Raising a lower bound a few operators at a time: 5 electrons in 5 orbitals of the radical [CH]1CON1 with its C1–N bond stretched to 1.80 Å

The radical C₂H₄NO (SMILES [CH]1CON1, with its heavy atoms numbered from the left), with its C1–N bond stretched from 1.41 to 1.80 Å. Bond lengths in Å: N–H8 1.02. We keep 5 electrons in 5 atom-centred combinations of ROHF/cc-pVDZ orbitals of the doublet, and freeze the other 26. They are 1 = sp(C1→N), 2 = sp(N→C1), 3 = sp(N→H8), 4 = s(H8), 5 = sp(C1).

Let a_p and b_p remove an up and a down electron from orbital p, and E_pq = a_p†a_q + b_p†b_q. Then H = Σ h_pq E_pq + ½ Σ (pq|rs) (E_pq E_rs − δ_qr E_ps) is defined by these rounded integrals, with h_pq = h_qp and (pq|rs) = (qp|rs) = (rs|pq). Any others are set to zero. That can drop small repulsion integrals. With that and the rounding, this H is only a model of the active space. Energies are in millihartree.
h11 = −1931, h22 = −2447, h33 = −2602, h44 = −1825, h55 = −1665, h12 = −232, h13 = −43, h14 = −29, h15 = −83, h23 = −175, h24 = −62, h25 = 13, h34 = −463, h35 = −33, h45 = −6
(11|11) = 698, (11|22) = 404, (11|33) = 323, (11|44) = 244, (11|55) = 530, (22|22) = 810, (22|33) = 720, (22|44) = 401, (22|55) = 296, (33|33) = 964, (33|44) = 534, (33|55) = 253, (44|44) = 781, (44|55) = 207, (55|55) = 581
(12|12) = 12, (13|13) = 2, (15|15) = 41, (23|23) = 71, (24|24) = 7, (25|25) = 2, (34|34) = 19
(11|12) = 7, (11|13) = −4, (11|14) = −5, (11|15) = 3, (11|23) = 24, (11|24) = 14, (11|25) = 5, (11|45) = 3, (22|13) = 5, (22|14) = −2, (22|23) = 35, (22|24) = 19, (22|25) = −5, (22|34) = −15, (22|35) = −3, (33|12) = −17, (33|13) = 8, (33|14) = −4, (33|15) = 7, (33|23) = 16, (33|24) = 7, (33|25) = −9, (33|34) = 9, (33|35) = −6, (33|45) = −3, (44|13) = 6, (44|14) = −9, (44|15) = 12, (44|23) = 11, (44|24) = −14, (44|25) = −4, (44|34) = 38, (44|35) = −2, (44|45) = −13, (55|12) = −9, (55|13) = −4, (55|14) = −2, (55|15) = 4, (55|23) = 13, (55|24) = 10, (55|25) = 9, (55|45) = 2
(12|15) = 2, (12|23) = 7, (12|34) = 2, (13|15) = 3, (13|23) = −5, (14|23) = 2, (15|23) = 5, (15|25) = −3, (15|34) = 2, (23|25) = 3, (23|34) = 5, (23|35) = −2, (24|34) = −3

E₀ is the lowest energy of this finite-basis H for 5 electrons with total spin 1/2. ⟨H⟩ is linear in the moments γ_pq = ⟨E_pq⟩ and Γ(pq|rs) = ⟨E_pq E_rs⟩ − δ_qr γ_ps, the spin-free one- and two-electron reduced density matrices (RDMs). As H is real, we can take the state to be real, with γ_pq = γ_qp and Γ(pq|rs) = Γ(rs|pq) = Γ(qp|sr). Minimizing ⟨H⟩ over all values of the moments that meet a chosen set of necessary conditions is a semidefinite program, and gives a lower bound (the variational 2-RDM method, or bootstrap).

Our operators are the excitations E_pq, the triplet excitations M_pq = √6 b_p†a_q, the singlet pairs S_pq = b_q a_p + b_p a_q, the triplet pairs T_pq = √6 a_q a_p, the hole pairs S† and T†, and c_p = √2 a_p and c†. The square roots only clear fractions. Averaging a state over all directions of its spin leaves γ and Γ unchanged, so we always do so, for trial states too. Then γ and Γ determine the averages of our operators' products. Normal ordering gives
⟨E_pq†E_rs⟩ = δ_pr γ_qs + Γ(qp|rs)
⟨M_pq†M_rs⟩ = 3δ_pr γ_qs − Γ(qp|rs) − 2Γ(qs|rp)
⟨S_pq†S_rs⟩ = Γ(pr|qs) + Γ(ps|qr)
For holes, add 2δ_pq w_rs + 2δ_rs w_pq − δ_ps w_rq − δ_rq w_ps to each Γ(pq|rs), where w = δ − γ.

The N-representability conditions that we impose are:
- Sum rules, two for the number of electrons and one for the total spin: Σ γ_pp = 5, Σ_r Γ(pq|rr) = 4γ_pq and Σ Γ(pq|qp) = −4.
- Box bounds: 0 ≤ γ_pp ≤ 2, 0 ≤ Γ(pp|qq) ≤ 4, and any other γ is within ±1 and Γ within ±2.
- ⟨A†A⟩ ≥ 0 for each single operator A above.
- The square O†O has ⟨O†O⟩ ≥ 0 for every real combination O of the operators in a chosen basis, so that their moment matrix ⟨A†B⟩ is positive semidefinite. It has a block for each type of operator, and the constant 1 counts as type E. Complete blocks give the P (S, T), Q (S†, T†) and G (E, M) conditions.

This H is small enough to diagonalize, so we do that first. To make a trial state, we take the main kets of the exact lowest state, and optimize and round their amplitudes. This trial state, which we don't normalize, gives an upper bound. In its kets, pq creates the singlet pair a_p†b_q† + a_q†b_p†, pp creates a_p†b_p†, and a lone p creates a_p†.
ψ = 50|12 33 5⟩ + 46|12 34 5⟩ + 40|22 33 5⟩ + 40|22 34 5⟩ + 31|11 33 5⟩ + 28|22 44 5⟩ + 27|12 44 5⟩ + 24|11 34 5⟩ + 13|11 44 5⟩ − 8|11 33 2⟩ − 8|11 34 2⟩ + 7|22 33 1⟩ + 7|22 34 1⟩ − 5|11 44 2⟩ + 5|22 44 1⟩ − 5|33 55 2⟩ − 4|22 55 3⟩ − 4|34 55 2⟩ − 3|12 55 3⟩ + 3|15 33 2⟩ + 3|15 34 2⟩ − 3|22 55 4⟩ − 2|12 55 4⟩ + 2|14 23 5⟩ − 2|14 33 5⟩ + 2|15 44 2⟩ + 2|22 35 1⟩ + 2|22 45 1⟩ − 2|24 33 5⟩ − 2|33 55 1⟩ − 2|44 55 2⟩ − |12 33 4⟩ − |34 55 1⟩
Its energy is U ≈ −7763.562, and its correlation energy, counted from the determinant of its most occupied natural orbitals, is 48. The orbitals hold 0.86, 1.16, 1.23, 0.77 and 0.99 electrons, each rounded separately. By the gap we mean U minus the lower bound, and by a gain or loss a rise or fall of the lower bound. We also solve with complete blocks beforehand, and use that bound and E₀ to judge our progress and decide when to stop.

We start from 31 operators, and add 18 by a quick search that, after each solve, takes the candidate with the highest estimated gain per operator. That gives this basis:
Complete blocks: c, c†
Block E: all but E13, E14, E24, E42, E43, E52, E53 and E54
Block M: M11, M22, M24, M32, M33, M44, M55
Block S: S11, S22, S23, S33, S34, S35, S44, S55
Block S†: S11†, S22†, S33†, S34†, S44†, S55†
The bound is then −7898.1.

At each step we look for single operators or small groups that would rule out the current minimizer, and shortlist them, mainly by cheap estimates that use ψ. We try each candidate by solving again, and keep the one that raises the bound most per operator. Those that we show or work through are picked afterwards: the winner, and a sample that favours large gains and violations. Choices are made before rounding, and ties or very near ties are broken arbitrarily. Gains, losses and computed bounds follow from the rounded gaps, so a very small gain or loss shows as zero. Moments, matrix entries, weights and other diagnostics are each rounded from unrounded values, so they can disagree in the last digits, or show as zero when small. Numbers are computed in floating point unless they are called proved. Proved bounds are rounded outwards, and the windows between them come from the printed numbers, as do percentages. By the minimizer we mean the optimal moments, taken near their analytic centre if they aren't unique.

In tables, O combines the new operators, and perhaps some already in the basis, so that its square has a negative average at the minimizer.

Steps 1 to 7, showing only what we keep:
step | gap | add | O | ⟨O†O⟩ | in ψ | gain
1 | 134.5 | S12† | S22† + 0.9 S12† + 0.8 S11† | −1.2 | 0.20 | 24.5
2 | 110.0 | E52 | E51 − 0.7 E52 | −0.88 | 0.064 | 22.7
3 | 87.3 | E13 | E23 + 0.9 E13 + 0.9 E25 + 0.7 E15 | −1.1 | 0.13 | 12.5
4 | 74.8 | E43 | E44 − 0.9 E23 − 0.8 E43 − 0.7 E13 | −0.65 | 0.095 | 12.4
5 | 62.4 | S45 | S45 − 0.8 S35 | −1.0 | 0.02 | 8.1
6 | 54.3 | E53 | E32 − 0.8 E31 − 0.6 E53 + 0.4 E23 | −0.29 | 0.38 | 5.8
7 | 48.5 | E14 | E14 − 0.8 E13 − 0.5 E23 | −0.59 | 0.15 | 6.5

The dual solution is a certificate: it writes ⟨H⟩ as the bound plus nonnegative terms, such as weighted squares. A term's slack is its value in ψ, so the slacks add up to the gap and show where the bound, or ψ, falls short. In a tight certificate, an operator's square can therefore have a large weight only if the operator nearly annihilates ψ. A certificate's split into squares isn't unique, so squares that we quote in different places can come from different splits. If a square averages to −v at the minimizer, forcing it up to zero should raise the bound by about kv²/2, where k is its stiffness. A new operator often gains more than that, since it allows other squares too. One extra solve gives the stiffness of every square: 1/k = gᵀ(∇²Φ)⁻¹g, where g is the gradient of that average with respect to the independent moments, and Φ = −μ Σ log det is the interior-point solver's barrier, summed over the blocks and scalar inequalities, at the central path's point with μ = gap/200.

Step 8. The gap is 42.0. We try 40 candidates, and show 7.
Slack in each block or other part of the certificate, leaving out any that rounds to zero: E 24.1, M 9.4, S 1.3, S† 2.2, c 1.1, c† 3.9.
The off-diagonal moments that lower the minimizer's energy most, relative to ψ, are Γ(11|24) = −1.39 (0.00 in ψ; coefficient 28 in ⟨H⟩, counting every term with this moment), Γ(23|32) = −0.87 (−0.72 in ψ; coefficient 71 in ⟨H⟩) and γ15 = 0.19 (0.13 in ψ; coefficient −166 in ⟨H⟩).
add | lowest eigenvector of the enlarged matrix | eigenvalue −v | eigenvector's square in ψ | k | kv²/2 | gain
E24 | 0.7 E24 + 0.5 E11 − 0.4 E55 − 0.3 E23 + … | −1.7 | 0.10 | 0.40 | 0.6 | 4.9
E42 | 0.6 E42 + 0.5 E11 − 0.4 E55 − 0.3 E41 + … | −1.5 | 0.19 | 0.46 | 0.5 | 4.6
M25 | 0.6 M11 + 0.6 M22 + 0.3 M33 + 0.2 M25 + … | −0.077 | 0.058 | 2.2 | <0.1 | 1.6
S12 | 0.6 S55 − 0.5 S12 + 0.4 S11 + 0.4 S22 + … | −0.36 | 0.016 | 75 | 4.9 | 4.8
S25† | 0.7 S55† − 0.4 S25† + 0.4 S22† + 0.3 S11† + … | −0.066 | 0.066 | 1.3 | <0.1 | 0.5
T12, T13, T14 | 0.7 T12 + 0.6 T14 − 0.3 T13 | −1.3 | 0.11 | 13 | 11 | 5.3
T12†, T13†, T14† | 0.7 T12† + 0.5 T14† + 0.4 T13† | −1.1 | 0.11 | 18 | 11 | 5.3
We keep E24, which moves an electron from s(H8) to sp(N→C1).

Step 9. The gap is 37.1. We try 40 candidates, and show 10.
(a) The minimizer has Γ(23|42) = −0.83 (−0.55 in ψ; coefficient 0 in ⟨H⟩), Γ(14|42) = −0.07 (−0.36 in ψ; coefficient 0 in ⟨H⟩), Γ(14|32) = −0.24 (−0.45 in ψ; coefficient 4 in ⟨H⟩), γ11 = 0.86, γ12 = 0.90, γ22 = 1.16, Γ(14|41) = −0.50, Γ(23|32) = −0.87 and Γ(24|42) = −0.39. For O = E42 + 0.8 E32 − 0.7 E41,
⟨O†O⟩ = [γ22 + Γ(24|42)] + 0.64[γ22 + Γ(23|32)] + 0.49[γ11 + Γ(14|41)] + 1.6Γ(23|42) − 1.4[γ12 + Γ(14|42)] − 1.12Γ(14|32) = 0.77 + 0.19 + 0.18 − 1.33 − 1.16 + 0.27 = −1.08, against 0.09 in ψ.
Adding E42 would give the enlarged matrix the lowest eigenvalue −0.76, whose eigenvector's square has stiffness 3.6, which suggests a gain of 1.0. It gains 9.4.
(b) The minimizer has Γ(15|25) = 0.11 (0.00 in ψ; coefficient −6 in ⟨H⟩), Γ(25|25) = −0.06 (0.00 in ψ; coefficient 2 in ⟨H⟩), Γ(11|22) = 0.72, Γ(12|21) = 0.63, Γ(12|22) = 0.58, Γ(22|22) = 0.50 and Γ(55|55) = 0.04. For O = S55 + 0.9 S22 − 0.8 S12,
⟨O†O⟩ = 2Γ(55|55) + 1.62Γ(22|22) + 0.64[Γ(11|22) + Γ(12|21)] + 3.6Γ(25|25) − 3.2Γ(15|25) − 2.88Γ(12|22) = 0.08 + 0.81 + 0.86 − 0.22 − 0.35 − 1.67 = −0.49, against 0.022 in ψ.
Adding S12 would give eigenvalue −0.34 and stiffness 82, so we expect 4.7. It gains 5.0.
(c) The minimizer has Γ(23|42) = −0.83 (−0.55 in ψ; coefficient 0 in ⟨H⟩) and Γ(23|32) = −0.87 (−0.72 in ψ; coefficient 71 in ⟨H⟩). For A = S23† and B = S24†,
⟨A†A⟩ = 2 − γ22 − γ33 + Γ(22|33) + Γ(23|32) = 0.11
⟨A†B⟩ = −γ34 + Γ(22|34) + Γ(23|42) = −0.67, ⟨B†B⟩ = 2 − γ22 − γ44 + Γ(22|44) + Γ(24|42) = 0.61
So O = A + 0.7B has ⟨O†O⟩ = −0.53, against 0.011 in ψ.
Adding S23† and S24† would give eigenvalue −0.38 and stiffness 16, so we expect 1.2. They gain 6.3, and separately they gain 0.6 and 0.3.
Gains from other candidates: E54 → 1.8; M14 → 0.8; M15 → 1.4; M34 → 4.4; S14 → 0.6; S14† → 0.2; S23† → 0.6.
We keep E42, which moves an electron from sp(N→C1) to s(H8). The operator E42 + 1.3 E32 puts an electron into the bonding combination of s(H8) and sp(N→H8), φ4 + 1.3φ3 (where φ_p is orbital p), which already holds 1.98 electrons. So its square averages to only 0.039 in ψ, against 0.72 for E42 alone. The new certificate has E42 in the square of E32 + 0.62 E42 + 0.41 E22 + 0.35 E11 + …, with weight 62, and its cross terms with E42 supply 27 of the coefficient 28 of Γ(11|24) in ⟨H⟩.

Step 10. The gap is 27.68. We try 41 candidates, and show 7.
Terms with most slack, taking at most one from each block: the square of E33 + 0.64 E44 + 0.61 E22 − 2.38 + … with weight 135 has 5; the square of c3† + 0.77 c4† + 0.74 c2† + 0.64 c1† + … with weight 25 has 2.0; the square of M22 + 0.99 M11 + 0.32 M44 + 0.31 M33 + … with weight 16 has 1.5.
Off the diagonal, the energy is lowered most by γ15 = 0.18 (0.13 in ψ; coefficient −166 in ⟨H⟩), γ23 = 0.041 (0.021 in ψ; coefficient −350 in ⟨H⟩), Γ(23|32) = −0.79 (−0.72 in ψ; coefficient 71 in ⟨H⟩) and γ35 = 0.11 (0.04 in ψ; coefficient −66 in ⟨H⟩).
The minimizer has Γ(11|22) = 0.72 (0.66 in ψ), Γ(11|12) = 0.389 (0.364 in ψ; coefficient 14 in ⟨H⟩), γ11 = 0.866, Γ(11|11) = 0.21 and Γ(12|21) = 0.62. For O = M21 + 0.6 M11,
⟨O†O⟩ = [3γ11 − 2Γ(11|22) − Γ(12|21)] + 0.36[3γ11 − 3Γ(11|11)] − 3.6Γ(11|12) = 0.538 + 0.708 − 1.400 = −0.154, against 0.025 in ψ.
Adding M21 would give eigenvalue −0.16 and stiffness 230, so we expect 2.9. It gains 2.88.
Other candidates:
add | eigenvector | −v | in ψ | k | kv²/2 | gain
E54 | 0.6 E54 − 0.4 E53 + 0.3 E51 + 0.2 E23 + … | −0.15 | 0.019 | 57 | 0.64 | 1.73
M12, M21, M34 | 0.6 M21 + 0.5 M34 − 0.4 M12 + 0.4 M11 + … | −0.30 | 0.043 | 180 | 8.1 | 9.16
M45 | 0.7 M33 + 0.7 M44 + 0.08 M24 + 0.08 M45 + … | −0.011 | 0.020 | 3300 | 0.20 | 0.39
M51 | 0.6 M11 + 0.6 M22 − 0.4 M33 + 0.08 M51 + … | −0.0076 | 0.035 | 1700 | 0.05 | 0.15
S12 | 0.6 S55 − 0.6 S12 + 0.4 S11 + 0.4 S22 + … | −0.31 | 0.016 | 96 | 4.6 | 5.55
S15†, S25† | 0.6 S25† + 0.6 S15† + 0.4 S33† − 0.3 S44† + … | −0.12 | 0.023 | 48 | 0.35 | 1.66
We keep S12, which takes a singlet pair from sp(C1→N) and sp(N→C1). The operator S12 − 0.8 S22 takes an electron from the antibonding combination of sp(C1→N) and sp(N→C1), φ1 − 0.8φ2, which holds only 0.07 electrons. So its square averages to only 0.11 in ψ, against 1.3 for S12 alone. The new certificate has S12 in the square of S12 − 0.75 S22 − 0.66 S11 + 0.35 S45 + …, with weight 20.

Step 11. The gap is 22.13. We try 39 candidates, and show 10.
(a) The minimizer has γ55 = 1.019 (0.988 in ψ), γ15 = 0.180 (0.13 in ψ; coefficient −166 in ⟨H⟩), γ11 = 0.84, Γ(11|55) = 0.82, Γ(15|51) = −0.51, Γ(15|55) = 0.052 and Γ(55|55) = 0.069. For O = S55† + 0.5 S15†,
⟨O†O⟩ = [4 − 4γ55 + 2Γ(55|55)] + 0.25[2 − γ11 − γ55 + Γ(11|55) + Γ(15|51)] + [2Γ(15|55) − 2γ15] = 0.062 + 0.113 − 0.256 = −0.081, against 0.011 in ψ.
Adding S15† would give eigenvalue −0.10 and stiffness 120, so we expect 0.60. It gains 1.03.
(b) The minimizer has Γ(14|32) = −0.36 (−0.45 in ψ; coefficient 4 in ⟨H⟩) and Γ(12|12) = 0.27 (0.32 in ψ; coefficient 12 in ⟨H⟩). For A = M11, B = M21, C = M12 and D = M34,
⟨A†A⟩ = 3γ11 − 3Γ(11|11) = 1.91
⟨A†B⟩ = −3Γ(11|12) = −1.03, ⟨B†B⟩ = 3γ11 − 2Γ(11|22) − Γ(12|21) = 0.55
⟨A†C⟩ = 3γ12 − 3Γ(11|12) = 1.68, ⟨B†C⟩ = −3Γ(12|12) = −0.82, ⟨C†C⟩ = 3γ22 − 2Γ(11|22) − Γ(12|21) = 1.49
⟨A†D⟩ = −Γ(11|34) − 2Γ(13|41) = 0.03, ⟨B†D⟩ = −Γ(12|34) − 2Γ(14|32) = −0.24, ⟨C†D⟩ = −Γ(12|43) − 2Γ(13|42) = 0.22, ⟨D†D⟩ = 3γ44 − 2Γ(33|44) − Γ(34|43) = 0.60
So O = A + B − 0.6C + 0.5D has ⟨O†O⟩ = −0.29, against 0.18 in ψ.
Adding M12, M21 and M34 would give eigenvalue −0.19 and stiffness 270, so we expect 4.9. They gain 5.56, and separately they gain 0.04, 0.14 and 1.65.
Gains from other candidates: E54 → 1.29; M12, M21 and M43 → 4.65; M25 → 1.79; M34 → 1.65; M35 → 0.18; M42 → 1.43; S13 → 0.25; T12 and T15 → 0.35.
We keep M12, M21 and M34. The operator M12 − 1.2 M11 takes an electron from the antibonding combination of sp(N→C1) and sp(C1→N), φ2 − 1.2φ1, which holds only 0.07 electrons. So its square averages to only 0.26 in ψ, against 1.6 for M12 alone. The new certificate has M12 in the square of M11 + 0.7 M21 − 0.63 M12 + 0.44 M34 + …, with weight 28, and its cross terms with M12 supply −105 of the coefficient −464 of γ12 in ⟨H⟩.

Step 12. The gap is 16.57. We try 35 candidates, and show 11.
Terms with most slack: the square of E11 − E51 + 0.8 E52 − 1.17 + … with weight 22 has 3.0; the square of M11 + 0.63 M34 − 0.56 M12 + 0.52 M44 + … with weight 26 has 1.5.
Off the diagonal, the energy is lowered most by γ23 = 0.049 (0.021 in ψ; coefficient −350 in ⟨H⟩), γ15 = 0.18 (0.13 in ψ; coefficient −166 in ⟨H⟩), γ35 = 0.11 (0.04 in ψ; coefficient −66 in ⟨H⟩) and γ24 = 0.021 (−0.010 in ψ; coefficient −124 in ⟨H⟩).
The minimizer has Γ(11|13) = 0.026 (0.005 in ψ; coefficient −8 in ⟨H⟩) and Γ(13|32) = −0.53 (−0.57 in ψ; coefficient −10 in ⟨H⟩). For A = S11, B = S13, C = S23 and D = S22,
⟨A†A⟩ = 2Γ(11|11) = 0.402
⟨A†B⟩ = 2Γ(11|13) = 0.052, ⟨B†B⟩ = Γ(11|33) + Γ(13|31) = 0.580
⟨A†C⟩ = 2Γ(12|13) = −0.021, ⟨B†C⟩ = Γ(12|33) + Γ(13|32) = 0.579, ⟨C†C⟩ = Γ(22|33) + Γ(23|32) = 0.638
⟨A†D⟩ = 2Γ(12|12) = 0.577, ⟨B†D⟩ = 2Γ(12|32) = 0.030, ⟨C†D⟩ = 2Γ(22|23) = 0.076, ⟨D†D⟩ = 2Γ(22|22) = 0.99
So O = A − B + C − 0.6D has ⟨O†O⟩ = −0.075, against 0.14 in ψ.
Adding S13 would give eigenvalue −0.059 and stiffness 380, so we expect 0.66. It gains 0.76.
Other candidates:
add | eigenvector | −v | in ψ | k | kv²/2 | gain
E54 | 0.6 E54 − 0.4 E53 + 0.3 E51 + 0.2 E23 + … | −0.19 | 0.021 | 35 | 0.63 | 1.84
M15 | 0.5 M11 − 0.5 M21 + 0.5 M22 − 0.2 M15 + … | −0.095 | 0.027 | 180 | 0.81 | 1.11
M25 | 0.5 M22 − 0.5 M21 − 0.4 M34 + 0.3 M25 + … | −0.11 | 0.029 | 140 | 0.85 | 1.63
M25, M42, M51 | 0.5 M22 + 0.4 M32 − 0.4 M21 − 0.3 M34 + … | −0.18 | 0.036 | 160 | 2.6 | 3.62
M42 | 0.5 M22 + 0.5 M32 + 0.4 M42 − 0.3 M21 + … | −0.076 | 0.043 | 320 | 0.92 | 1.20
M43 | 0.6 M43 + 0.4 M12 − 0.4 M44 + 0.4 M33 + … | −0.051 | 0.023 | 210 | 0.27 | 1.18
S14 | 0.6 S14 − 0.5 S55 − 0.4 S23 − 0.2 S11 + … | −0.11 | 0.033 | 27 | 0.16 | 0.45
S15† | 0.8 S55† + 0.5 S15† + 0.3 S11† − 0.3 S22† + … | −0.090 | 0.012 | 340 | 1.4 | 1.62
S23† | 0.5 S22† + 0.5 S12† + 0.4 S34† + 0.2 S23† + … | −0.011 | 0.021 | 1800 | 0.11 | 0.32
S35† | 0.6 S22† + 0.5 S12† − 0.3 S44† + 0.2 S35† + … | −0.010 | 0.020 | 970 | 0.05 | 0.07
We keep E54, which moves an electron from s(H8) to sp(C1). The operator E54 − 0.8 E53 takes an electron from the antibonding combination of s(H8) and sp(N→H8), φ4 − 0.8φ3, which holds only 0.020 electrons. So its square averages to only 0.016 in ψ, against 0.39 for E54 alone. The new certificate has E54 in the square of E54 − 0.75 E53 + 0.75 E35 + 0.62 E45 + …, with weight 13.

Step 13. The gap is 14.73. We try 33 candidates, and show 9.
Slack by part: E 10.3, M 2.9, S 0.7, S† 0.3, c† 0.5.
add | eigenvector | −v | in ψ | k | kv²/2 | gain
M25 | 0.7 M22 − 0.6 M21 + 0.4 M11 + 0.2 M25 + … | −0.072 | 0.020 | 450 | 1.2 | 1.77
M35 | 0.5 M11 + 0.4 M21 − 0.4 M33 + 0.09 M35 + … | −0.0092 | 0.021 | 3800 | 0.16 | 0.38
S15 | 0.7 S11 + 0.5 S55 − 0.4 S12 − 0.3 S15 + … | −0.038 | 0.012 | 900 | 0.65 | 0.68
S25 | 0.7 S11 − 0.4 S22 + 0.3 S44 − 0.3 S25 + … | −0.032 | 0.025 | 660 | 0.34 | 0.36
S15† | 0.8 S55† + 0.5 S15† + 0.3 S11† − 0.2 S22† + … | −0.073 | 0.011 | 360 | 1.0 | 1.14
S23† | 0.5 S22† + 0.5 S12† + 0.3 S55† + 0.2 S23† + … | −0.016 | 0.031 | 870 | 0.11 | 0.35
S25† | 0.8 S55† − 0.4 S25† + 0.3 S12† + 0.3 S22† + … | −0.072 | 0.016 | 260 | 0.67 | 0.58
S35† | 0.5 S22† − 0.4 S44† + 0.4 S55† + 0.3 S35† + … | −0.022 | 0.032 | 680 | 0.16 | 0.14
T12, T15 | T12 + 0.2 T15 | −0.044 | 0.018 | 650 | 0.63 | 0.68
We keep M25, which moves an electron from sp(C1) to sp(N→C1) and flips its spin.

Step 14. The gap is 12.96. We try 33 candidates.
As a check, we then solve for each operator not yet in block M, with these gains: M13 → 0.64; M14 → 0.73; M15 → 0.17; M23 → 0.48; M31 → 0.58; M35 → 0.28; M41 → 0.10; M42 → 0.71; M43 → 1.15; M45 → 0.42; M51 → 0.30; M52 → 0.46; M53 → 1.32; M54 → 1.43.
And for each not yet in block S: S13 → 0.30; S14 → 0.28; S15 → 0.25; S24 → 0.47; S25 → 0.08.
And for each not yet in block S†: S13† → 0.01; S14† → 0.08; S15† → 0.47; S23† → 0.33; S24† → 0.00; S25† → 0.10; S35† → 0.15; S45† → 0.03.
The best of these is also the best of our candidates. We keep M54, which moves an electron from s(H8) to sp(C1) and flips its spin.

Step 15. The gap is 11.53. We try 32 candidates, and show 9.
Terms with most slack: the square of E44 + 0.97 E33 + 0.45 E51 − 2.96 + … with weight 117 has 2.3; the square of M44 + 0.83 M11 + 0.68 M34 + 0.62 M33 + … with weight 24 has 0.8.
Off the diagonal, the energy is lowered most by γ23 = 0.035 (0.021 in ψ; coefficient −350 in ⟨H⟩), γ15 = 0.145 (0.125 in ψ; coefficient −166 in ⟨H⟩), γ35 = 0.08 (0.04 in ψ; coefficient −66 in ⟨H⟩) and γ24 = 0.008 (−0.010 in ψ; coefficient −124 in ⟨H⟩).
add | eigenvector | −v | in ψ | k | kv²/2 | gain
M14 | 0.5 M12 − 0.5 M34 − 0.4 M24 − 0.3 M14 + … | −0.042 | 0.024 | 300 | 0.26 | 0.78
M23, M43 | 0.5 M43 + 0.5 M12 − 0.5 M24 + 0.3 M23 + … | −0.070 | 0.019 | 180 | 0.44 | 1.05
M31 | 0.6 M12 − 0.4 M11 − 0.4 M31 − 0.3 M21 + … | −0.053 | 0.036 | 190 | 0.27 | 0.62
M43 | 0.6 M43 + 0.5 M12 + 0.4 M22 + 0.4 M33 + … | −0.034 | 0.021 | 340 | 0.20 | 0.76
S15 | 0.6 S11 + 0.6 S55 − 0.4 S15 − 0.2 S22 + … | −0.049 | 0.016 | 490 | 0.59 | 0.69
S24 | 0.5 S24 − 0.5 S23 − 0.4 S44 − 0.3 S11 + … | −0.055 | 0.013 | 350 | 0.53 | 0.39
S15† | 0.7 S55† + 0.4 S11† + 0.4 S12† + 0.4 S15† + … | −0.067 | 0.0063 | 410 | 0.92 | 0.70
S23† | 0.5 S12† + 0.5 S55† + 0.4 S22† + 0.3 S23† + … | −0.024 | 0.052 | 290 | 0.08 | 0.27
S23†, S24† | 0.6 S23† + 0.5 S55† + 0.4 S24† + 0.3 S12† + … | −0.10 | 0.029 | 70 | 0.35 | 0.59
We keep M14, which moves an electron from s(H8) to sp(C1→N) and flips its spin. The operator M14 + 1.2 M24 puts an electron into the bonding combination of sp(C1→N) and sp(N→C1), φ1 + 1.2φ2, which already holds 1.94 electrons. So its square averages to only 0.15 in ψ, against 1.4 for M14 alone. The new certificate has M14 in the square of M34 + 0.62 M44 + 0.23 M21 + 0.22 M24 + 0.16 M14 + 0.14 M11 + …, with weight 42, and its cross terms with M14 supply −5.5 of the coefficient −10 of Γ(11|14) in ⟨H⟩.

Step 16. The gap is 10.75. We try 31 candidates, and show 9.
Slack by part: E 7.8, M 2.1, S 0.5, S† 0.4.
The minimizer has Γ(15|15) = −0.014 (0.010 in ψ; coefficient 41 in ⟨H⟩) and γ15 = 0.142 (0.125 in ψ; coefficient −166 in ⟨H⟩). For A = S55†, B = S11†, C = S12† and D = S15†,
⟨A†A⟩ = 4 − 4γ55 + 2Γ(55|55) = 0.08
⟨A†B⟩ = 2Γ(15|15) = −0.028, ⟨B†B⟩ = 4 − 4γ11 + 2Γ(11|11) = 0.98
⟨A†C⟩ = 2Γ(15|25) = −0.003, ⟨B†C⟩ = −2γ12 + 2Γ(11|12) = −1.110, ⟨C†C⟩ = 2 − γ11 − γ22 + Γ(11|22) + Γ(12|21) = 1.28
⟨A†D⟩ = −2γ15 + 2Γ(15|55) = −0.195, ⟨B†D⟩ = −2γ15 + 2Γ(11|15) = −0.17, ⟨C†D⟩ = −γ25 + Γ(11|25) + Γ(12|51) = 0.05, ⟨D†D⟩ = 2 − γ11 − γ55 + Γ(11|55) + Γ(15|51) = 0.46
So O = A + 0.8B + 0.7C + 0.6D has ⟨O†O⟩ = −0.15, against 0.015 in ψ.
Adding S15† would give eigenvalue −0.059 and stiffness 550, so we expect 1.0. It gains 0.79.
Gains from other candidates: M13 → 0.19; M35 and M45 → 0.77; M43 → 0.41; M45 → 0.24; M51 → 0.28; M52 → 0.40; S15 → 0.72; S25 → 0.27.
We keep S15†, which puts a singlet pair into sp(C1→N) and sp(C1). To see why S55† and S15† go together, note that S55†|11 34 2⟩ = 2 S15†|12 34 5⟩. These kets have amplitudes −8 and 46 in ψ, so they cancel in S55† + 0.35 S15†. Its square averages to 0.0023 in ψ, against 0.071 for S55† alone. The new certificate has S15† in the square of S11† + 0.86 S55† + 0.61 S12† + 0.53 S15† + …, with weight 14, and its cross terms with S15† supply −53 of the coefficient −166 of γ15 in ⟨H⟩.

Step 17. The gap is 9.96. We try 30 candidates, and show 6.
add | eigenvector | −v | in ψ | k | kv²/2 | gain
M15 | 0.5 M22 − 0.4 M25 + 0.4 M11 − 0.3 M15 + … | −0.043 | 0.039 | 110 | 0.10 | 0.32
M23 | 0.5 M11 − 0.4 M12 + 0.4 M23 − 0.4 M24 + … | −0.020 | 0.025 | 190 | 0.04 | 0.07
M35 | 0.6 M21 − 0.6 M33 − 0.5 M44 + 0.09 M35 + … | −0.010 | 0.017 | 3000 | 0.15 | 0.44
M43 | 0.5 M43 − 0.4 M44 + 0.4 M12 + 0.3 M33 + … | −0.026 | 0.015 | 290 | 0.10 | 0.45
S15 | 0.6 S11 + 0.5 S55 − 0.4 S15 − 0.3 S33 + … | −0.030 | 0.011 | 700 | 0.32 | 0.43
S35† | 0.6 S55† + 0.4 S33† + 0.3 S12† + 0.2 S35† + … | −0.011 | 0.015 | 1300 | 0.08 | 0.12
We keep M43, which moves an electron from sp(N→H8) to s(H8) and flips its spin. Note that M33|12 34 5⟩ = −M43|12 33 5⟩. These kets have amplitudes 46 and 50 in ψ, so they cancel in M33 + 0.92 M43. Its square averages to 0.025 in ψ, against 1.7 for M33 alone. The new certificate has M43 in the square of M34 − M33 − 0.42 M43 + 0.06 M21 + …, with weight 47, and its cross terms with M43 supply 2.2 of the coefficient 4 of Γ(12|43) in ⟨H⟩.

Step 18. The gap is 9.51. We try 28 candidates, and show 10.
add | eigenvector | −v | in ψ | k | kv²/2 | gain
M15 | 0.5 M22 − 0.4 M25 + 0.4 M11 − 0.3 M15 + … | −0.035 | 0.035 | 150 | 0.09 | 0.33
M35, M45 | 0.6 M21 + 0.5 M35 + 0.4 M45 + 0.3 M11 + … | −0.045 | 0.024 | 110 | 0.11 | 0.70
M52 | 0.5 M34 − 0.4 M12 − 0.4 M22 − 0.08 M52 + … | −0.010 | 0.010 | 2800 | 0.14 | 0.34
S13 | 0.5 S22 − 0.4 S44 + 0.4 S13 − 0.4 S23 + … | −0.011 | 0.018 | 580 | 0.04 | 0.06
S13, S15, S25 | 0.6 S15 − 0.4 S11 − 0.3 S25 + 0.3 S33 + … | −0.052 | 0.014 | 300 | 0.41 | 1.17
S15 | 0.6 S11 + 0.5 S55 − 0.4 S15 − 0.3 S33 + … | −0.033 | 0.012 | 760 | 0.41 | 0.42
S14†, S23†, S24† | 0.6 S55† + 0.5 S24† + 0.5 S23† + 0.3 S15† + … | −0.065 | 0.0060 | 51 | 0.11 | 0.39
S23†, S24† | 0.6 S55† + 0.6 S23† + 0.4 S24† + 0.3 S15† + … | −0.059 | 0.0059 | 60 | 0.10 | 0.34
S25† | 0.5 S33† + 0.5 S15† + 0.4 S25† + 0.4 S22† + … | −0.034 | 0.014 | 320 | 0.18 | 0.21
S45† | 0.7 S55† + 0.4 S33† + 0.4 S15† − 0.1 S45† + … | −0.0072 | 0.011 | 2300 | 0.06 | 0.07
We keep S15, which takes a singlet pair from sp(C1→N) and sp(C1).

With 20 operators added, the bound is −7772.65 and the gap is 9.09. We stop here to keep the program small.

To judge what completing one block would gain, we can add up kv²/2 over the negative eigenvectors that it would have at the last minimizer:
block | lowest eigenvalue | Σ kv²/2 | gain
M | −0.081 | 1.0 | 2.31
S | −0.043 | 0.28 | 1.02
S† | −0.056 | 0.33 | 1.02
T | −0.010 | 0.10 | 0.38
T† | −0.016 | 0.18 | 0.26
Completing every block, which gives all of P, Q and G, would leave a gap of 5.74. Adding the T1 and T2 conditions as well, ⟨O†O + OO†⟩ ≥ 0 for every cubic O, would leave 1.770.

To see which of the first 17 choices still matter, we take each out of the final basis in turn:
operators | gain when added | loss if removed now
S12† | 24.5 | 1.13
E52 | 22.7 | 7.21
E13 | 12.5 | 3.03
E43 | 12.4 | 6.07
S45 | 8.1 | 0.26
E53 | 5.8 | 2.84
E14 | 6.5 | 4.75
E24 | 4.9 | 1.92
E42 | 9.4 | 2.03
S12 | 5.55 | 1.15
M12, M21, M34 | 5.56 | 5.79
E54 | 1.84 | 0.87
M25 | 1.77 | 1.08
M54 | 1.43 | 1.22
M14 | 0.78 | 0.42
S15† | 0.79 | 0.52
M43 | 0.45 | 0.44

A cheaper search takes the candidate with the highest score per operator at each step, without trying the others. Let −v be the lowest eigenvalue that the candidate's block would have at the minimizer, and s the average in ψ of that eigenvector's square. To offset the factors √6, we divide the violations in blocks M, T and T† by 3 before comparing them. From the same start, each score picks up to 13 operators, and stops sooner if it finds no candidate that fits. These are its picks, and the gap after each:
By the violation v: E24 → 128.6; S15† → 120.3; S13† → 114.3; E42 → 99.9; E52 → 84.6; E54 → 81.0; S45 → 72.0; S12 → 51.6; S23† → 49.0; S12† → 39.4; S14 → 38.1; S13 → 34.1; E14 → 31.8.
By the relative violation v/(v + s): E24 → 128.6; S12† → 104.0; S12 → 100.4; S45 → 96.0; E52 → 66.2; E42 → 48.7; S14 → 45.6; S13 → 42.9; S24 → 40.4; S15† → 39.1; S25† → 38.9; E14 → 36.1; S15 → 32.0.
By their product v²/(v + s): E24 → 128.6; S15† → 120.3; S13† → 114.3; E42 → 99.9; E52 → 84.6; S12† → 60.4; S45 → 51.2; E54 → 48.3; S14 → 46.8; S12 → 40.0; S13 → 37.3; E14 → 34.8; S24 → 32.1.
By the estimate kv²/2, capped at gap × v/(v + s): S23† → 123.3; E52 → 102.5; T12 and T14 → 96.6; T15 → 94.0; S13† → 89.1; S13 → 86.8; S35† → 82.4; S15† → 80.4; E53 and E54 → 73.1; E14 → 70.9; E13 → 66.9.
The search above left 16.57 after 13 operators.

The sum-of-squares certificate for the conditions that we chose, rounded to rational numbers and verified in exact arithmetic, proves E₀ ≥ −7772.66. These are some of its main squares:
weight | operator | slack
670 | E33 + 0.54 E44 + 0.51 E22 − 2.17 + … | 1.1
346 | E44 + 0.55 E34 − 0.31 E43 − 1.15 + … | 0.5
225 | E22 + 0.32 E11 − 0.27 E21 − 1.39 + … | 0.6
89 | M33 − 0.5 M34 + 0.45 M44 + 0.22 M43 + … | 0.4
37 | M34 + 0.91 M44 − 0.29 M43 + 0.27 M11 + … | 0.5
31 | M11 + 0.52 M21 − 0.49 M12 + 0.27 M22 + … | 0.8

With the trial state, we have proved −7772.66 ≤ E₀ ≤ −7763.56, a window of 9.10, or 19% of ψ's correlation energy. Our earlier diagonalization gave E₀ ≈ −7765.06, so the lower bound is off by 7.60 and the upper by 1.50.